Size consistency of a 2-RDM bound: one As–F σ bond and two unpaired electrons of AsF at 4.65 Å, far from one C–S σ bond and one S–H σ bond of the molecule CC(N)S

A. AsF, with its nuclei 4.65 Å apart along z. We keep 4 electrons in 4 localized ROHF/def2-SVP orbitals of the triplet, and freeze the other 38. Filled in the mean field: 1 = σ(As–F). Half filled: 2 = px(As), 3 = py(As). Empty: 4 = σ*(As–F).

B. The molecule C₂H₇NS (SMILES CC(N)S, with its heavy atoms numbered from the left). Bond lengths in Å: C2–S 1.89; S–H11 1.33. We keep 4 electrons in 4 delocalized RHF/6-31G orbitals, named by their main parts, and freeze the other 38. Filled in the mean field: 5 = σ(S–H11) + σ(C2–S), 6 = σ(S–H11) − σ(C2–S). Empty: 7 = σ*(C2–S), 8 = σ*(S–H11).

H = Σ h_pq E_pq + ½ Σ (pq|rs)(E_pq E_rs − δ_qr E_ps), where E_pq = a_p†a_q + b_p†b_q, and a and b annihilate up and down electrons. Our bounds are for this finite model, defined by these rounded integrals, with h_pq = h_qp, (pq|rs) = (qp|rs) = (rs|pq) and all others zero. All energies are in millihartree.
h11 = −1219, h22 = −1134, h33 = −1134, h44 = −1150, h55 = −2115, h66 = −1793, h77 = −1181, h88 = −1250, h14 = 48, h56 = −11, h57 = 73, h58 = −104, h67 = −40, h68 = 18
(11|11) = 630, (11|22) = 153, (11|33) = 153, (11|44) = 270, (22|22) = 410, (22|33) = 362, (22|44) = 311, (33|33) = 410, (33|44) = 311, (44|44) = 329, (55|55) = 535, (55|66) = 448, (55|77) = 394, (55|88) = 480, (66|66) = 444, (66|77) = 419, (66|88) = 413, (77|77) = 472, (77|88) = 340, (88|88) = 507
(12|12) = 4, (13|13) = 4, (14|14) = 149, (23|23) = 24, (24|24) = 19, (34|34) = 19, (56|56) = 112, (57|57) = 43, (58|58) = 92, (67|67) = 96, (68|68) = 66, (78|78) = 36
(11|14) = −219, (22|14) = 90, (33|14) = 90, (44|14) = 30, (55|56) = 25, (55|57) = −36, (55|58) = 30, (55|67) = 5, (55|68) = −29, (66|56) = −15, (66|57) = −3, (66|58) = 12, (66|67) = 2, (66|68) = 5, (66|78) = −2, (77|56) = −75, (77|57) = 33, (77|58) = 28, (77|67) = −38, (77|68) = 46, (77|78) = −39, (88|56) = 79, (88|57) = −45, (88|58) = −16, (88|67) = 23, (88|68) = −59, (88|78) = 38
(12|24) = 9, (13|34) = 9, (56|57) = −29, (56|58) = −35, (56|67) = 31, (56|68) = −49, (56|78) = 49, (57|58) = −10, (57|67) = −44, (57|68) = 26, (57|78) = −19, (58|67) = 40, (58|68) = 52, (58|78) = −17, (67|68) = 6, (67|78) = 36, (68|78) = −19

A and B are so far apart that they don't interact, but we treat them as one system, so N = 8. Does the error of a lower bound add over the two, and how cheaply can we bound the energy E of the lowest triplet to within 0.07, using no density matrix that covers a whole molecule? The variational 2-RDM (two-electron reduced density matrix) lower bound, or bootstrap, is a semidefinite program. Its unknowns are the one- and two-body moments (expectation values), and it minimizes ⟨H⟩ under conditions that the true state meets. The moments that it finds, the minimizer, need not be those of any state. They can be taken real, and averaged over spin rotations, the changes of orbitals' signs that leave H unchanged and a common phase of A's orbitals. For an open shell, averaging over rotations makes the program smaller but the bound weaker. We start with the sum rules ⟨N⟩ = 8, ⟨E_pq N⟩ = 8⟨E_pq⟩ and ⟨S²⟩ = 2, and with ⟨O†O⟩ ≥ 0 for every O that removes two electrons (the P condition), adds two (Q) or moves one (G). At each step we try further conditions, going on to larger ones, up to a limit, if none gains much. We shortlist them by their results, and from that list keep the cheapest that meets the target, or else the cheapest that gains at least three quarters as much as the best.

For orbital 1, say, α1 = a1†a1, β1 = b1†b1, α1′ = 1 − α1, n1 = E11, q1 = n1 − 1, S1 is its spin, and s1 projects on single occupation. A configuration lists the number of electrons in each orbital. The upper bound comes from a trial state, here the lowest triplet eigenvector, at −8594.088. Its main configurations, with their weights rounded down, are 11112200 58.8%, 21102200 20.7%, 01122200 18.1%, 11112020 0.42%, 11110202 0.18%, 11111102 0.18%. Numbers are computed in floating point unless they are called proved. Proved bounds are rounded outwards. Unproved energies and gains can be off by 1 in their last digit, as we round them so that they add up. Working uses the printed numbers, an expectation value given without working uses the unrounded moments, and a 0 may be a small number rounded.

The best way to share the electrons is A with 4 electrons and spin 1, at −3296.156, and B with 4 electrons and spin 0, at −5297.932. On each alone, P, Q and G leave gaps of 0.352 and 0.620, which add up to 0.972. H has no terms that link A and B, so equally good minimizers can differ in the moments that do, and a difference or violation there may cost no energy.

Step 1. P, Q and G give −8595.244, which leaves a gap of 1.156. We show a few of the moments, rounded, in units of 10⁻⁴. We mostly pick ones that differ a lot from the trial state's, or that a test below depends on.
moment | meaning | trial state | minimizer
s1 | σ(As–F) of A singly occupied | 6015 | 8006
s4 | σ*(As–F) of A singly occupied | 6015 | 8047
S1·S2 | spin correlation of σ(As–F) of A and px(As) of A | −2958 | −4280
S1·S3 | spin correlation of σ(As–F) of A and py(As) of A | −2958 | −4280
S1·S4 | spin correlation of σ(As–F) of A and σ*(As–F) of A | −1112 | 726
E76² | a pair from orbital 6 to σ*(C2–S) of B | −1671 | −1752
E85² | a pair from orbital 5 to σ*(S–H11) of B | −1125 | −1287
Against the trial state, the minimizer changes the terms of H that move no electrons by −104.72. Among the others, it saves most on moving a pair from orbital 5 to σ*(S–H11) of B (−1.49), then a pair from orbital 6 to σ*(C2–S) of B (−0.78), then a pair from orbital 5 to σ*(C2–S) of B (−0.53).

From the trial state to the minimizer, A's mean number of electrons goes 4.0000 → 4.0003, its variance 0.0000 → 0.0002 and its squared spin 2.0000 → 2.0257. A's energy changes by −0.426, and B's by −0.730.

To find the numbered tests, we scan thousands of simple inequalities at the minimizer, and pick a few that it breaks, favouring short ones with a large estimated gain.

Erdahl's T1 condition is ⟨O†O + OO†⟩ ≥ 0 for any sum O of products of three annihilators. The three-body terms cancel.
(1) This tests the amplitude for moving an electron from σ(As–F) of A to σ*(As–F) of A with the T1 operators u = a1a2a3 and v = a2a3a4, writing (u,v) for ⟨u†v + vu†⟩.
(u,u) = ⟨α1α2α3 + α1′α2′α3′⟩ = ⟨¼ + ¼ q1q2 + ¼ q1q3 + ¼ q2q3 + ⅓ S1·S2 + ⅓ S1·S3 + ⅓ S2·S3⟩ = 2500 + ¼(15) + ¼(15) + ¼(0) + ⅓(−4280) + ⅓(−4280) + ⅓(2500) = 487.5
(v,v) = ⟨α2α3α4 + α2′α3′α4′⟩ = ⟨¼ + ¼ q2q3 + ¼ q2q4 + ¼ q3q4 + ⅓ S2·S3 + ⅓ S2·S4 + ⅓ S3·S4⟩ = 2500 + ¼(0) + ¼(−14) + ¼(−14) + ⅓(2500) + ⅓(971) + ⅓(971) ≈ 3974
(u,v) = ⟨−a4†a1 + a4†a1α2 + a4†a1α3⟩ = ⟨−⅙ E41 + ⅙ E41q2 + ⅙ E41q3 − ⅙ E21E42 − ⅙ E31E43⟩ = −⅙(122) + ⅙(11) + ⅙(11) − ⅙(−6505) − ⅙(−6505) ≈ 2152
For O = 2u − v, (O,O) = 4(487.5) + 3974 − 4(2152) = −2684, which is impossible. The trial state gives 2681. Mixing in 2684/5365 ≈ 50% of the trial state would repair it, so alone it can close at most that much of the gap.

(2) The spin of σ(As–F) of A can't pair fully with px(As) of A and py(As) of A at once. They have spin j ≤ 1, and its product with a spin ½ is at least −(j + 1)/2. So S1·(S2 + S3) ≥ −s1.
⟨s1 + S1·S2 + S1·S3⟩ = 8006 + (−4280) + (−4280) = −554, which is impossible. The trial state gives 98.

T2 is like T1, but for products of a creator followed by two annihilators. T2′ extends T2 by letting each of its two squares add its own single annihilators, on any of the same orbitals, to O. Braces limit O to some orbitals. Three sets in braces give the orbitals for each of O's three factors. We can ask that a few orbitals have a positive reduced density matrix, with only the electron numbers and spins that the other orbitals can complete. Its higher moments are new unknowns, shared with any other condition on those orbitals.
A condition's cost is its number of Lagrange multipliers: one for an equation or inequality, and r(r + 1)/2 for each spin block with r rows, which makes 6304 for P, Q and G. Its least eigenvalue is that of its matrix at the current minimizer, in the moments' units, with a row for each distinct product of operators. Its gain is the rise in the bound when we add it and solve again. A density matrix has a row for each allowed state. Higher moments are chosen to make the least eigenvalue as large as possible, even where kept conditions share them.
We usually include T1 or T2 on one whole molecule, drawn at random. To search for good orbitals for another condition, we estimate the gains of many choices, solve with up to three of the most promising, and list the best. Other candidates may just take the orbitals of a numbered test. In all we solve with 12 conditions, and list 8.
condition | cost | least eigenvalue | gain
(1) alone | 1 | – | 0.158
(2) for every choice of orbitals | 168 | – | 0.205
T1 on {5,6,7,8} | 220 | −17 | 0.752
density matrices of {1,2,4}, {5,7,8} and {6,7,8} | 315 | −119 | 0.734
T2′ on {1,4}†{2,3}{1,3,4} | 520 | −984 | 0.394
T2′ on {5,7,8} | 606 | −21 | 0.327
T2 on {1,2,3,4}†{2,3}{2,3,4} | 606 | −597 | 0.340
T2 on {1,2,3,4} | 2380 | −1827 | 0.398
We keep T1 on {5,6,7,8}, and the gap falls to 0.404.

Step 2.
moment | meaning | trial state | minimizer
s4 | σ*(As–F) of A singly occupied | 6015 | 7975
S1·S4 | spin correlation of σ(As–F) of A and σ*(As–F) of A | −1112 | 699
E76² | a pair from orbital 6 to σ*(C2–S) of B | −1671 | −1673
E41n4 | an electron from σ(As–F) of A to σ*(As–F) of A, times electrons in σ*(As–F) of A | −3119 | −1553
E31E43 | electrons from σ(As–F) of A to py(As) of A and from py(As) of A to σ*(As–F) of A | −5310 | −6548

A's mean number of electrons goes 4.0000 → 4.0000, its variance 0.0000 → 0.0002 and its squared spin 2.0000 → 2.0043. A's energy changes by −0.394, and B's by −0.010.

(3) This tests the amplitude for moving an electron from σ(As–F) of A to σ*(As–F) of A with the T2 operators u = E34a1 and v = E34a4.
(u,u) = ⟨½ − ½ q1q3 + ½ q1q4 − ½ q3q4 − 2 S3·S4⟩ = 5000 − ½(29) + ½(−2029) − ½(−29) − 2(955) = 2075.5
(v,v) = ⟨½ − ½ s4 − ½ q3q4⟩ = 5000 − ½(7975) − ½(−29) = 1027
(u,v) = ⟨−½ E41 + ½ E41n4 − ½ E41q3 − ½ E31E43⟩ = −½(128) + ½(−1553) − ½(23) − ½(−6548) = 2422
For O = u − v, (O,O) = 2075.5 + 1027 − 2(2422) = −1741.5, which is impossible. The trial state gives 507.

(4) While σ*(As–F) of A holds one electron, the other orbitals have spin ½ or 3/2, to make 1 in all. Then S4·S = ½(S² + S4² − (S − S4)²) is 1 or −½. So S4·S ≤ s4.
⟨S4·S⟩ = ⟨¾ s4 + S1·S4 + S2·S4 + S3·S4 + S4·S5 + S4·S6 + S4·S7 + S4·S8⟩ = ¾(7975) + 699 + 955 + 955 + 3 + (−3) + (−8) + (−1) ≈ 8581
⟨s4 − S4·S⟩ = 7975 − 8581 = −606, which is impossible. The trial state gives 98.

The Brillouin conditions are ⟨[H, E_pq]⟩ = 0, which holds in any eigenstate.
We solve with 16 conditions, and list 12.
condition | cost | least eigenvalue | gain
(4) alone | 1 | – | 0.209
(3) with any coefficients | 3 | −927 | 0.136
(4) for every choice of orbitals | 8 | – | 0.209
Brillouin conditions | 28 | – | 0.000
T2′ on {1,2} | 81 | −14 | 0.002
density matrices of {1,2,4} and {1,3,4} | 210 | −117 | 0.393
T1 on {1,2,3,4} | 220 | −958 | 0.393
T2′ on {1,3,4}†{2}{3,4} | 231 | −763 | 0.344
density matrices of {1,2,4}, {5,7,8} and {6,7,8} | 315 | −117 | 0.177
T2 on {1,4}†{2,3}{1,2,3,4} | 355 | −958 | 0.363
T2 on {1,3,4} | 423 | −1151 | 0.161
T2 on {5,6,7,8} | 2380 | −1.1 | 0.028
We keep the density matrices of {1,2,4} and {1,3,4}, and the gap falls to 0.011.

In place of our additions, the density matrices of {1,2,3,4} and {5,6,7,8} would treat each molecule exactly, cost 1886 and leave 0.000. Since H conserves A's number of electrons, we could also fix it with further sum rules, and take the least of the bounds for all possible numbers. For those nearest the trial state's, P, Q and G alone then give −7941.969 for 3, −8595.130 for 4 and −8052.128 for 5.

Our two additions cost 430, and meet the target. Leaving out each addition in turn would lose 0.747 and 0.393. For comparison, P, Q and G would leave 0.011 with all of T1 at a cost of 15792, or 0.000 with all of T2′ at a cost of 164856.

For the member of the multiplet with Sz = S, which S₊ annihilates, instead of the average over rotations, P, Q and G alone would cost 18200 and leave an energy gap of 0.759.

For the conditions that we kept, the Lagrange multipliers write H as a constant plus terms with nonnegative expectation values (a sum-of-squares certificate, too long to print). Rounding them and the trial state, checking in exact arithmetic and rounding the result outwards proves −8594.100 ≤ E ≤ −8594.087.
Evaluating the certificate in the trial state shows where the remaining gap is, rounded so as to add up: 0.003 in P, 0.003 in Q, 0.004 in G and 0.001 in T1 on {5,6,7,8}. The other condition has under 0.001.